A moment hierarchy for spins 5/2 on a polyhedron of 28 triangles and 4 quadrilaterals

All 20 sites have spin s = 5/2. H = Σ J Sᵢ·Sⱼ over 50 bonds:
J = 1 on the path 1–2–…–20, 1–3, 1–12, 1–16, 1–17, 2–4, 2–7, 2–17, 3–5, 3–11, 4–6, 4–7, 5–10, 5–11, 6–8, 6–9, 7–20, 8–19, 8–20, 9–14, 9–19, 10–13, 10–14, 11–13, 12–15, 12–16, 13–15, 14–19, 15–18, 16–18, 17–20, 18–20
It has 3.7×10¹⁵ states and 8 site symmetries. Enclose its ground-state energy E₀.

Bounds are rounded outwards (lower ones down, upper ones up). Gaps and percentages come from the printed bounds.

Luttinger–Tisza. As a matrix, J + diag(μ) ⪰ 0 for μ = 2.37 on {1,2,5,9,11,14,18,20}, 3.05 on {3,10,17,19}, 1.93 on {4,8,13,16} and 2.63 on {6,7,12,15}. Then H + ½Σ μSᵢ² is a sum of squares, and E₀ ≥ −½Σ μ s(s+1) = −½(8×2.37×8.75 + 4×3.05×8.75 + 4×1.93×8.75 + 4×2.63×8.75) ≥ −216.13. With s² instead, unentangled states have ⟨H⟩ ≥ −154.38.

Or split H into solvable pieces and their symmetry images, and add up the minima. S(A) sums the spins on the sites A:
  0.5 S(1,11)·S(3,12) ≥ −0.5×5×(5 + 1) = −15; likewise S(2,20)·S(7,17), S(5,9)·S(6,10) and S(14,18)·S(15,19)
  0.25 S(1,2,3)² ≥ 0.25×(1/2)×(3/2) = 0.1875 [8 images]
  0.25 S(1,12,16)² ≥ 0.25×(1/2)×(3/2) = 0.1875 [8 images]
  0.25 S(1,16,17)² ≥ 0.25×(1/2)×(3/2) = 0.1875 [8 images]
  0.25 S(4,6,7)² ≥ 0.25×(1/2)×(3/2) = 0.1875; likewise S(6,7,8)², S(12,13,15)² and S(12,15,16)²
Pairs in several pieces get their full J: 2×0.5 = 1 on 1–2, 1–3, 1–12, 1–16, 1–17, 3–4, 4–6, 6–7 (and pairs equivalent by symmetry). Subtract the squares' s(s+1) terms, 21×8.75 = 183.75. So E₀ ≥ −4×15 + 8×0.1875 + 8×0.1875 + 8×0.1875 + 4×0.1875 − 183.75 = −238.5.

Matrix-product states of spin 2 keeping 10, 30, 100 and 300 multiplets (130 s) certify E₀ ≤ −155.28, −164.15, −168.25 and −171.29. From below, minimize ⟨H⟩ over moments that obey ⟨O†O⟩ ≥ 0 for O in a growing span of operators, and two commutator conditions that any ground state meets. Quadratics are Sᵢ·Sⱼ, Sᵢ×Sⱼ and the symmetric traceless tensors SᵢᵃSⱼᵇ (also with i = j). Gaps are relative to the best trial energy, −171.29:
  the identity and the 20 spins, which is Luttinger–Tisza with the best μ (33 moments, <0.1 s): E₀ ≥ −215.50, gap 26%
  + quadratics on the 50 bonds (609 moments, 0.4 s): E₀ ≥ −181.09, gap 5.7%
  + quadratics on 124 pairs within distance 2 (2108 moments, 6 s): E₀ ≥ −179.28, gap 4.7%
  + quadratics on all 190 pairs (2441 moments, 12 s): E₀ ≥ −178.75, gap 4.4%
  + ⟨[H, Sᵢ·Sⱼ×Sₖ]⟩ = 0 (2441 moments, 14 s): E₀ ≥ −178.57, gap 4.3%
  + ⟨[O†, [H, O]]⟩ ≥ 0 (2441 moments, 37 s): E₀ ≥ −177.96, gap 3.9%
So −8.898 ≤ E₀/20 ≤ −8.564. Entanglement gains at least −154.38 + 171.29 = 16.91, and the enclosure's width, 6.67, is 39% of that.

The quadratics gain 36.75 in reaching −178.75. That bound falls to −183.80 (14% of the gain lost) without Sᵢ·Sⱼ, falls to −209.34 (83% of the gain lost) without Sᵢ×Sⱼ and falls to −178.85 (under 1% of the gain lost) without the tensors.

Uncertified mean ⟨Sᵢ·Sⱼ⟩ in the last relaxation (trial state in brackets), for 68 of the 190 pairs:
  distance 1: −2.35 (−2.51) on 4 pairs like 1–2, −5.88 (−5.38) on 8 pairs like 1–3, −5.39 (−6.05) on 8 pairs like 1–12, −2.20 (−0.27) on 8 pairs like 1–16, −1.72 (−2.03) on 8 pairs like 1–17, −5.21 (−6.26) on 4 pairs like 3–4, −2.68 (−2.90) on 8 pairs like 4–6
  distance 2: 5.08 (5.22) on 8 pairs like 1–4
  distance 3: −3.68 (−3.88) on 8 pairs like 1–6
  distance 4: 3.15 (5.15) on 4 pairs like 1–9
The pieces' gap of 39% arises as the trial state's unrounded correlations give 0.5 S(1,11)·S(3,12) ≈ −11.4 against −15, 0.25 S(1,2,3)² ≈ 1.6 against 0.1875, 0.25 S(1,12,16)² ≈ 2.0 against 0.1875, 0.25 S(1,16,17)² ≈ 2.3 against 0.1875 and 0.25 S(4,6,7)² ≈ 2.9 against 0.1875.

With ⟨H⟩ at most the trial energy, quadratics and commutators certify that in any ground state ⟨Sᵢ·Sⱼ⟩, averaged over the 8 pairs like 1–16, is in [−5.38, 2.74], which leaves its sign open. Likewise S(S+1) ≤ 51.8, so the total spin is at most 6.